Choosing N-representability conditions beyond P, Q and G: 8 electrons in 8 orbitals of the molecule CN=C(C)OC with its N–C3 bond stretched to 1.45 Å

The molecule C₄H₉NO (SMILES CN=C(C)OC, with its heavy atoms numbered from the left), with its N–C3 bond stretched from 1.26 to 1.45 Å. Bond lengths in Å: C3–O 1.34; C1–H8 1.09. We keep 8 electrons in 8 localized RHF/6-31G orbitals, and freeze the other 40. Filled in the mean field: 1 = σ(C3–O), 2 = σ(C1–H8), 3 = σ(N–C3), 4 = π(N–C3). Empty: 5 = π*(N–C3), 6 = σ*(N–C3), 7 = σ*(C1–H8), 8 = σ*(C3–O).

H = Σ h_pq E_pq + ½ Σ (pq|rs)(E_pq E_rs − δ_qr E_ps), where E_pq = a_p†a_q + b_p†b_q, and a and b annihilate up and down electrons. Our bounds are for this finite model, defined by these rounded integrals, with h_pq = h_qp, (pq|rs) = (qp|rs) = (rs|pq) and all others zero. Repulsion integrals under 12 were replaced by their mean field. All energies are in millihartree.
h11 = −3600, h22 = −2567, h33 = −3815, h44 = −2995, h55 = −2792, h66 = −2823, h77 = −1700, h88 = −2483, h12 = −8, h13 = −94, h16 = 70, h18 = −220, h23 = 38, h26 = 70, h27 = −162, h36 = −34, h37 = −40, h38 = −46, h45 = −10, h67 = 41, h68 = 76, h78 = −22
(11|11) = 835, (11|22) = 143, (11|33) = 386, (11|44) = 321, (11|55) = 438, (11|66) = 403, (11|77) = 145, (11|88) = 722, (22|22) = 686, (22|33) = 228, (22|44) = 240, (22|55) = 204, (22|66) = 233, (22|77) = 635, (22|88) = 154, (33|33) = 736, (33|44) = 521, (33|55) = 506, (33|66) = 683, (33|77) = 231, (33|88) = 436, (44|44) = 493, (44|55) = 451, (44|66) = 517, (44|77) = 240, (44|88) = 348, (55|55) = 501, (55|66) = 518, (55|77) = 206, (55|88) = 466, (66|66) = 685, (66|77) = 235, (66|88) = 451, (77|77) = 635, (77|88) = 156, (88|88) = 692
(15|15) = 17, (16|16) = 14, (18|18) = 182, (27|27) = 159, (34|34) = 54, (35|35) = 25, (36|36) = 173, (38|38) = 22, (45|45) = 138, (46|46) = 26, (56|56) = 37, (58|58) = 29, (68|68) = 27
(11|16) = 16, (11|18) = −90, (11|26) = −13, (11|27) = 15, (11|36) = −89, (11|37) = 12, (11|38) = 38, (11|45) = −99, (11|68) = −22, (22|18) = 14, (22|26) = 26, (22|36) = 37, (22|37) = −16, (22|45) = 48, (33|16) = −26, (33|18) = 86, (33|26) = −21, (33|27) = 34, (33|36) = 25, (33|37) = 25, (33|38) = −15, (33|45) = 21, (44|16) = −17, (44|18) = 54, (44|26) = −14, (44|27) = 32, (44|36) = 56, (44|37) = 12, (44|45) = 70, (55|18) = 64, (55|26) = −15, (55|27) = 27, (55|36) = −25, (55|37) = 15, (55|45) = −25, (66|16) = −22, (66|18) = 87, (66|26) = −21, (66|27) = 33, (66|36) = 37, (66|37) = 23, (66|45) = 31, (77|18) = 15, (77|26) = 24, (77|27) = −14, (77|36) = 36, (77|37) = −16, (77|45) = 46, (88|18) = −30, (88|26) = −14, (88|27) = 18, (88|36) = −103, (88|37) = 15, (88|38) = 24, (88|45) = −104
(13|18) = 15, (13|68) = −12, (14|58) = −13, (15|58) = 16, (16|18) = −14, (16|68) = 15, (18|36) = −34, (18|45) = −27, (18|68) = 12, (34|56) = 39, (34|58) = −13, (35|46) = 24, (36|45) = 120, (38|68) = −21, (48|58) = −16

How cheaply can we bound the energy E of the lowest singlet to within 1? The variational 2-RDM (two-electron reduced density matrix) lower bound, or bootstrap, is a semidefinite program. Its unknowns are the one- and two-body moments (expectation values), and it minimizes ⟨H⟩ under conditions that the true state meets. The moments that it finds, the minimizer, need not be those of any state. They can be taken real, and averaged over spin rotations and the changes of orbitals' signs that leave H unchanged. We start with the sum rules ⟨N⟩ = 8, ⟨E_pq N⟩ = 8⟨E_pq⟩ and ⟨S²⟩ = 0, and with ⟨O†O⟩ ≥ 0 for every O that removes two electrons (the P condition), adds two (Q) or moves one (G). At each step we try further conditions, going on to larger ones, up to a limit, if none gains much. We shortlist them by their results, and from that list keep the cheapest that meets the target, or else the cheapest that gains at least nine tenths as much as the best.

For orbital 1, say, α1 = a1†a1, β1 = b1†b1, α1′ = 1 − α1, n1 = E11, m1 = 2 − n1, S1 is its spin, and z1, s1 and d1 project on zero, single and double occupation. A configuration lists the number of electrons in each orbital. The upper bound comes from a truncated configuration-interaction (CI) trial state, here multireference CISD (up to two electrons moved from 22220000, 22202000 or 22111100), at −16050.42. Its main configurations, with their weights rounded down, are 22220000 93.2%, 22202000 2.9%, 22111100 1.3%, 20220020 0.77%, 02220002 0.51%, 22020200 0.50%. We build several such states with the help of full CI, which is affordable here, and pick one with a small error. Full CI also guides the search, by showing how much is left to gain. Numbers are computed in floating point unless they are called proved. Proved bounds are rounded outwards. Unproved energies and gains can be off by 1 in their last digit, as we round them so that they add up. Working uses the printed numbers, an expectation value given without working uses the unrounded moments, and a 0 may be a small number rounded.

Step 1. P, Q and G give −16055.95, which leaves a gap of 5.53. We show a few of the moments, rounded, in units of 10⁻⁴. We mostly pick ones that differ a lot from the trial state's, or that a test below depends on.
moment | meaning | trial state | minimizer
z3 | σ(N–C3) empty | 57 | 76
m1m4 | holes in σ(C3–O) times holes in π(N–C3) | 15 | 163
m1n8 | holes in σ(C3–O) times electrons in σ*(C3–O) | 228 | 276
m2m3 | holes in σ(C1–H8) times holes in σ(N–C3) | 2 | 248
m3n7 | holes in σ(N–C3) times electrons in σ*(C1–H8) | 2 | 259
S3·S4 | spin correlation of σ(N–C3) and π(N–C3) | −54 | −68
E54² | a pair from π(N–C3) to π*(N–C3) | −3376 | −3604
Against the trial state, the minimizer changes the terms of H that move no electrons by +9.2. Among the others, it saves most on moving a pair from π(N–C3) to π*(N–C3) (−3.2), then two electrons from σ(N–C3) and π(N–C3) to π*(N–C3) and σ*(N–C3) (−2.8), then a pair from σ(N–C3) to σ*(N–C3) (−2.7).
With K = n5 + n6 + n7 + n8 electrons excited, ⟨K(K − 1)⟩/⟨K⟩ would be 1 for double excitations alone. It is 1.04 in the trial state and 1.84 in the minimizer, whose excitations come in larger bunches.

Erdahl's T1 condition is ⟨O†O + OO†⟩ ≥ 0 for any sum O of products of three annihilators. The three-body terms cancel. T2 is like T1, but for products of a creator followed by two annihilators. The negative eigenvalues of the whole T1 matrix, over spin orbitals, add up to −2290 in those units, with most weight on products of the orbitals 158 (11%), 246 (9%), 247 (7%) and 346 (5%). Those of T2 add up to −10096, led by 6†37 (3%), 4†18 (3%), 3†26 (2%) and 5†26 (2%).

To find the numbered tests, we scan thousands of simple inequalities at the minimizer, and pick a few that it breaks, favouring short ones with a large estimated gain. For contrast, we sometimes add one that it meets.

(1) The spin of σ(N–C3) can't pair fully with π(N–C3) and σ*(N–C3) at once. They have spin j ≤ 1, and its product with a spin ½ is at least −(j + 1)/2. So S3·(S4 + S6) ≥ −s3.
⟨s3 + S3·S4 + S3·S6⟩ = 137 + (−68) + (−88) = −19, which is impossible. The trial state gives 4.8. Mixing in 19/23.8 ≈ 80% of the trial state would repair it, so alone it can close at most that much of the gap.

(2) An odd number of electrons in σ(C3–O), π(N–C3) and σ*(C3–O) leaves a net spin. With Y = m1 − m4 − n8 + 1 and T = S1 + S4 + S8, Y + 2Tz is odd, so its square is at least 1, and averaging over rotations gives 3Y² + 4T² ≥ 3.
⟨Y²⟩ = ⟨1 + 3 m1 − m4 − n8 + 2 z1 + 2 z4 + 2 d8 − 2 m1m4 − 2 m1n8 + 2 m4n8⟩ = 10000 + 3(141) − 912 − 146 + 2(68) + 2(362) + 2(70) − 2(163) − 2(276) + 2(59) = 9605
⟨T²⟩ = ⟨¾ s1 + ¾ s4 + ¾ s8 + 2 S1·S4 + 2 S1·S8 + 2 S4·S8⟩ = ¾(6) + ¾(187) + ¾(5) + 2(−10) + 2(−2) + 2(−2) = 120.5
⟨3Y² + 4T² − 3⟩ = 3(9605) + 4(120.5) − 30000 = −703, which is impossible. The trial state gives 36.

T2′ extends T2 by letting each of its two squares add its own single annihilators, on any of the same orbitals, to O. Braces limit O to some orbitals. Three sets in braces give the orbitals for each of O's three factors. Doublet or quartet limits O to that spin. We can ask that a few orbitals have a positive reduced density matrix, with only the electron numbers and spins that the other orbitals can complete. Its higher moments are new unknowns, shared with any other condition on those orbitals.
A condition's cost is its number of Lagrange multipliers: one for an equation or inequality, and r(r + 1)/2 for each spin block with r rows, which makes 6304 for P, Q and G. Its least eigenvalue is that of its matrix at the current minimizer, in the moments' units, with a row for each distinct product of operators. Its gain is the rise in the bound when we add it and solve again. A density matrix has a row for each allowed state. Higher moments are chosen to make the least eigenvalue as large as possible, even where kept conditions share them.
To search for good orbitals for a type of condition, we estimate the gains of many choices, solve with up to three of the most promising, and list the best. Other candidates may just take the orbitals of a numbered test. In all we solve with 14 conditions, and list 9.
condition | cost | least eigenvalue | gain
(1) alone | 1 | – | 0.10
quartet T2 on {1,4,8} | 45 | −35 | 0.72
density matrix of {1,4,8} | 105 | −2.3 | 0.95
(2) for every choice of orbitals | 168 | – | 0.55
(1) for every choice of orbitals | 168 | – | 0.18
T1 on {5}{1,3,4}{4,5,6,8} | 246 | −35 | 0.90
quartet T2 on {1,3,4,5,6,8}†{3,5,6}{4,5,6} | 666 | −41 | 1.71
T2 on {3,5,6}†{4,6}{3,4,5,6} | 786 | −36 | 1.15
T2′ on {3,6}†{4,5,6}{3,4,5,6} | 819 | −39 | 1.22
We keep quartet T2 on {1,3,4,5,6,8}†{3,5,6}{4,5,6}, and the gap falls to 3.82.

Step 2.
moment | meaning | trial state | minimizer
m1n5 | holes in σ(C3–O) times electrons in π*(N–C3) | 16 | 154
m1n8 | holes in σ(C3–O) times electrons in σ*(C3–O) | 228 | 265
m2m3 | holes in σ(C1–H8) times holes in σ(N–C3) | 2 | 216
m3n7 | holes in σ(N–C3) times electrons in σ*(C1–H8) | 2 | 224
E63E54 | electrons from σ(N–C3) to σ*(N–C3) and from π(N–C3) to π*(N–C3) | −2080 | −2171
⟨K(K − 1)⟩/⟨K⟩ is 1.66, against 1.04 in the trial state.

The negative eigenvalues of T1 add up to −1326, led by 158 (14%), 247 (12%), 246 (5%) and 337 (4%). Those of T2 add up to −5390, led by 4†18 (4%), 5†27 (3%), 4†15 (2%) and 5†45 (2%).

(3) An orbital that is empty or doubly occupied acts as a spin ½ (Anderson's pseudospin), which adding a pair flips. W = ¼[(n2 − 1)(n3 − 1) − (E23² + E32²)] is a product of the pseudospins of σ(C1–H8) and σ(N–C3). It is ¼ or −¾ if neither is singly occupied, and otherwise 0. So W ≤ ¼(1 − s3).
⟨¼(1 − s3) − W⟩ = ⟨¼ m2 + ½ z3 − ¼ m2m3 + ½ E32²⟩ = ¼(177) + ½(67) − ¼(216) + ½(−2) = 22.75, so it holds. The trial state gives 69.

(4) An odd number of electrons in σ(C3–O), π*(N–C3) and σ*(C3–O) leaves a net spin. With Y = m1 − n5 − n8 + 1 and T = S1 − S5 + S8, Y + 2Tz is odd, so 3Y² + 4T² ≥ 3.
⟨Y²⟩ = ⟨1 + 3 m1 − n5 − n8 + 2 z1 + 2 d5 + 2 d8 − 2 m1n5 − 2 m1n8 + 2 n5n8⟩ = 10000 + 3(139) − 860 − 140 + 2(66) + 2(334) + 2(65) − 2(154) − 2(265) + 2(71) = 9651
⟨T²⟩ = ⟨¾ s1 + ¾ s5 + ¾ s8 − 2 S1·S5 + 2 S1·S8 − 2 S5·S8⟩ = ¾(6) + ¾(193) + ¾(9) − 2(0) + 2(−4) − 2(3) = 142
⟨3Y² + 4T² − 3⟩ = 3(9651) + 4(142) − 30000 = −479, which is impossible. The trial state gives 31.

We solve with 11 conditions, and list 8.
condition | cost | least eigenvalue | gain
(4) alone | 1 | – | 0.30
T1 on {1,5}{1,5}{4,8} | 39 | −27 | 0.47
doublet T1 on {1,4}{5,8}{1,4,8} | 105 | −32 | 0.55
T2′ on {1,4}†{8}{1,4} | 115 | −22 | 0.37
(4) for every choice of orbitals | 168 | – | 0.32
T2 on {1,4,8}†{8}{1,4,5} | 216 | −24 | 0.52
quartet T2 on {1,3,4,8} | 300 | −25 | 0.58
T2′ on {3,6}†{4,5,6}{3,4,5,6} | 819 | −0.03 | 0.00
The last addition has cut the gain of T2′ on {3,6}†{4,5,6}{3,4,5,6} from 1.22 to 0.00. We keep doublet T1 on {1,4}{5,8}{1,4,8}, and the gap falls to 3.27.

Step 3. The unit is now 10⁻⁵.
moment | meaning | trial state | minimizer
m1n5 | holes in σ(C3–O) times electrons in π*(N–C3) | 163 | 1015
m1n8 | holes in σ(C3–O) times electrons in σ*(C3–O) | 2282 | 2555
m2m3 | holes in σ(C1–H8) times holes in σ(N–C3) | 23 | 2196
m3n7 | holes in σ(N–C3) times electrons in σ*(C1–H8) | 25 | 2246
E63E54 | electrons from σ(N–C3) to σ*(N–C3) and from π(N–C3) to π*(N–C3) | −20799 | −21682
⟨K(K − 1)⟩/⟨K⟩ is 1.61, against 1.04 in the trial state.

The negative eigenvalues of T1 add up to −10250, led by 246 (7%), 357 (6%), 337 (5%) and 158 (5%). Those of T2 add up to −45859, led by 6†37 (3%), 3†26 (3%), 7†27 (2%) and 3†36 (2%).

(5) This tests the amplitude for moving a pair from σ(C3–O) to σ(N–C3) with the T1 operators u = a1b1a8 and v = a3b3a8, writing (u,v) for ⟨u†v + vu†⟩.
(u,u) = ⟨α1β1α8 + α1′β1′α8′⟩ = ⟨½ n8 + z1 − ½ m1n8⟩ = ½(1349) + 627 − ½(2555) = 24
(v,v) = ⟨α3β3α8 + α3′β3′α8′⟩ = ⟨½ n8 + z3 − ½ m3n8⟩ = ½(1349) + 658 − ½(563) = 1051
(u,v) = ⟨a3†b3†b1a1⟩ = ⟨½ E31²⟩ = ½(451) = 225.5
For O = 6u − v, (O,O) = 36(24) + 1051 − 12(225.5) = −791, which is impossible. The trial state gives 688. So alone it can close at most 791/1479 ≈ 53% of the gap.

(6) An odd number of electrons in σ(C3–O), π*(N–C3) and σ*(C3–O) leaves a net spin. With Y = m1 − n5 − n8 + 1 and T = S1 + S5 + S8, Y + 2Tz is odd, so 3Y² + 4T² ≥ 3.
⟨Y²⟩ = ⟨1 + 3 m1 − n5 − n8 + 2 z1 + 2 d5 + 2 d8 − 2 m1n5 − 2 m1n8 + 2 n5n8⟩ = 100000 + 3(1365) − 8487 − 1349 + 2(627) + 2(3259) + 2(619) − 2(1015) − 2(2555) + 2(911) = 97951
⟨T²⟩ = ⟨¾ s1 + ¾ s5 + ¾ s8 + 2 S1·S5 + 2 S1·S8 + 2 S5·S8⟩ = ¾(110) + ¾(1969) + ¾(110) + 2(11) + 2(−58) + 2(−57) ≈ 1434
⟨3Y² + 4T² − 3⟩ = 3(97951) + 4(1434) − 300000 = −411, which is impossible. The trial state gives 246. So alone it can close at most 411/657 ≈ 63% of the gap.

We solve with 21 conditions, and list 12. From a long list like this one we also drop some at random, but never the best of all.
condition | cost | least eigenvalue | gain
(6) alone | 1 | – | 0.02
(5) alone | 1 | – | 0.03
T1 on {1,3,8} | 37 | −33 | 0.12
quartet T2 on {1,3,8} | 45 | −43 | 0.04
(6) for every choice of orbitals | 56 | – | 0.02
doublet T1 on {1,8}{1,3,6}{3,6,8} | 171 | −84 | 0.27
T2 on {4,5}†{2,3,6}{3,6,7} | 484 | −269 | 0.05
quartet T2 on {1,3,4,8}†{1,4,8}{3,4,6,8} | 666 | −81 | 0.28
T1 on {1,3,5,6,8} | 875 | −109 | 0.53
T2′ on {1,3,6,8}†{1,8}{1,3,6,8} | 1806 | −123 | 0.38
quartet T2 on {1,3,4,5,6}†{3,5,8}{1,4,5,6,8} | 1830 | −72 | 0.46
density matrices of {1,3,6,8} and {1,5,6,8} | 1890 | −3.4 | 0.98
We keep the density matrices of {1,3,6,8} and {1,5,6,8}, and the gap falls to 2.29.

Step 4.
moment | meaning | trial state | minimizer
m2m3 | holes in σ(C1–H8) times holes in σ(N–C3) | 23 | 1915
m2n7 | holes in σ(C1–H8) times electrons in σ*(C1–H8) | 3234 | 3438
m3n7 | holes in σ(N–C3) times electrons in σ*(C1–H8) | 25 | 1893
m4n7 | holes in π(N–C3) times electrons in σ*(C1–H8) | 114 | 313
E63E54 | electrons from σ(N–C3) to σ*(N–C3) and from π(N–C3) to π*(N–C3) | −20799 | −21621
Against the trial state, the minimizer changes the terms of H that move no electrons by +6.04. Among the others, it saves most on moving two electrons from σ(N–C3) and π(N–C3) to π*(N–C3) and σ*(N–C3) (−1.77), then a pair from σ(N–C3) to σ*(N–C3) (−1.55), then a pair from σ(C1–H8) to σ*(C1–H8) (−1.12).
⟨K(K − 1)⟩/⟨K⟩ is 1.40, against 1.04 in the trial state.

The negative eigenvalues of T1 add up to −7782, led by 246 (10%), 357 (8%), 128 (6%) and 367 (4%). Those of T2 add up to −32854, led by 3†26 (3%), 6†37 (3%), 7†27 (3%) and 7†46 (2%).

(7) An odd number of electrons in σ(C1–H8), π(N–C3) and σ*(C1–H8) leaves a net spin. With Y = m2 + m4 − n7 − 1 and T = S2 + S4 + S7, Y + 2Tz is odd, so 3Y² + 4T² ≥ 3.
⟨Y²⟩ = ⟨1 − m2 − m4 + 3 n7 + 2 z2 + 2 z4 + 2 d7 + 2 m2m4 − 2 m2n7 − 2 m4n7⟩ = 100000 − 1733 − 8308 + 3(1739) + 2(861) + 2(3185) + 2(859) + 2(258) − 2(3438) − 2(313) = 98000
⟨T²⟩ = ⟨¾ s2 + ¾ s4 + ¾ s7 + 2 S2·S4 + 2 S2·S7 + 2 S4·S7⟩ = ¾(11) + ¾(1937) + ¾(20) + 2(16) + 2(0) + 2(−32) = 1444
⟨3Y² + 4T² − 3⟩ = 3(98000) + 4(1444) − 300000 = −224, which is impossible. The trial state gives 26.4.

(8) This tests the amplitude for moving an electron from π(N–C3) to π*(N–C3) with the T1 operators u = a2a4a7 and v = a2a5a7.
(u,u) = ⟨α2α4α7 + α2′α4′α7′⟩ = ⟨½ n7 + ¼ m2m4 − ¼ m2n7 − ¼ m4n7 + ⅓ S2·S4 + ⅓ S2·S7 + ⅓ S4·S7⟩ = ½(1739) + ¼(258) − ¼(3438) − ¼(313) + ⅓(16) + ⅓(0) + ⅓(−32) ≈ −9.1, which is already impossible
(v,v) = ⟨α2α5α7 + α2′α5′α7′⟩ = ⟨½ m2 − ¼ m2n5 − ¼ m2n7 + ¼ n5n7 + ⅓ S2·S5 + ⅓ S2·S7 + ⅓ S5·S7⟩ = ½(1733) − ¼(266) − ¼(3438) + ¼(299) + ⅓(−25) + ⅓(0) + ⅓(0) ≈ 6.9
(u,v) = ⟨−a5†a4α2′ + a5†a4α7⟩ = ⟨−⅙ E54m2 + ⅙ E54n7 − ⅙ E52E24 − ⅙ E74E57⟩ = −⅙(222) + ⅙(173) − ⅙(111) − ⅙(−86) ≈ −12.3
For O = 2u + v, (O,O) = 4(−9.1) + 6.9 + 4(−12.3) ≈ −79, which is impossible. The trial state gives 5.4.

We solve with 25 conditions, and list 12.
condition | cost | least eigenvalue | gain
(8) with any coefficients | 3 | −16 | 0.04
T1 on {2}{7}{4,5} | 13 | −29 | 0.04
(7) for every choice of orbitals | 56 | – | 0.02
density matrix of {2,4,7} | 105 | −1.9 | 0.02
T2′ on {3,7,8}†{2,3,6}{2,3,7} | 1549 | −424 | 0.07
T2 on {2,3,4,5,6,7,8}†{2,7}{2,5,6,7} | 4200 | −391 | 0.10
T1 on {5,6,7}{1,2,3,4}{2,3,5,6,8} | 5058 | −163 | 0.21
T1 on {1,3,4,5,6,7,8} | 6958 | −189 | 0.31
quartet T2 on {1,2,3,4,5,6,8} | 10878 | −152 | 0.29
T2 on {2,3,6,7}†{2,3,4,6,7}{2,3,5,6,7} | 11146 | −535 | 0.16
all of T1 | 15792 | −199 | 0.41
quartet T2 | 25200 | −215 | 0.44
We keep all of T1, and the gap falls to 1.88.

Step 5. The unit is now 10⁻⁴.
moment | meaning | trial state | minimizer
m2m3 | holes in σ(C1–H8) times holes in σ(N–C3) | 2 | 115
m2n6 | holes in σ(C1–H8) times electrons in σ*(N–C3) | 2 | 109
m3n7 | holes in σ(N–C3) times electrons in σ*(C1–H8) | 2 | 116
E63² | a pair from σ(N–C3) to σ*(N–C3) | −1445 | −1524
E63E54 | electrons from σ(N–C3) to σ*(N–C3) and from π(N–C3) to π*(N–C3) | −2080 | −2161
⟨K(K − 1)⟩/⟨K⟩ is 1.28, against 1.04 in the trial state.

The negative eigenvalues of T2 add up to −478, led by 7†27 (8%), 5†45 (7%), 6†36 (5%) and 7†77 (5%).

condition | cost | least eigenvalue | gain
density matrices of {1,2,7}, {2,3,7}, {2,6,7} and {2,7,8} | 420 | −1.7 | 0.04
T2 on {3,4,5,6,8}†{3,4,5,6}{1,2,3,4,5,7} | 23205 | −10 | 0.28
quartet T2 | 25200 | −0.78 | 0.06
T2′ on {3,4,5,6}†{2,4,5,6,7}{1,3,4,5,6,7,8} | 32078 | −12 | 0.17
T2′ on {1,3,4,5,6,8}†{3,4,5,7}{1,3,4,6,7,8} | 36762 | −15 | 0.61
We keep T2′ on {1,3,4,5,6,8}†{3,4,5,7}{1,3,4,6,7,8}, and the gap falls to 1.27.

In one more step we solve with 2 conditions, but the one that we would keep narrows the gap by only 2%. We stop without it.

These five additions cost 55215, and fall short of the target. Leaving out each addition in turn would lose 0.00, 0.00, 0.09, 0.13 and 0.61. For comparison, P, Q and G would leave 2.03 with all of T1 at a cost of 15792, or 1.01 with all of T2′ at a cost of 164856.

For the conditions that we kept, the Lagrange multipliers write H as a constant plus terms with nonnegative expectation values (a sum-of-squares certificate, too long to print). Rounding them and the trial state, checking in exact arithmetic and rounding the result outwards proves −16051.69 ≤ E ≤ −16050.42.
Evaluating the certificate in the trial state shows where the remaining gap is, rounded so as to add up: 0.09 in P, 0.06 in Q, 0.64 in G, 0.06 in the density matrices of {1,3,6,8} and {1,5,6,8}, 0.07 in all of T1 and 0.35 in T2′ on {1,3,4,5,6,8}†{3,4,5,7}{1,3,4,6,7,8}. The other conditions have under 0.01 each. Full CI gives −16051.23, so 0.81 of the gap is the trial state's own error.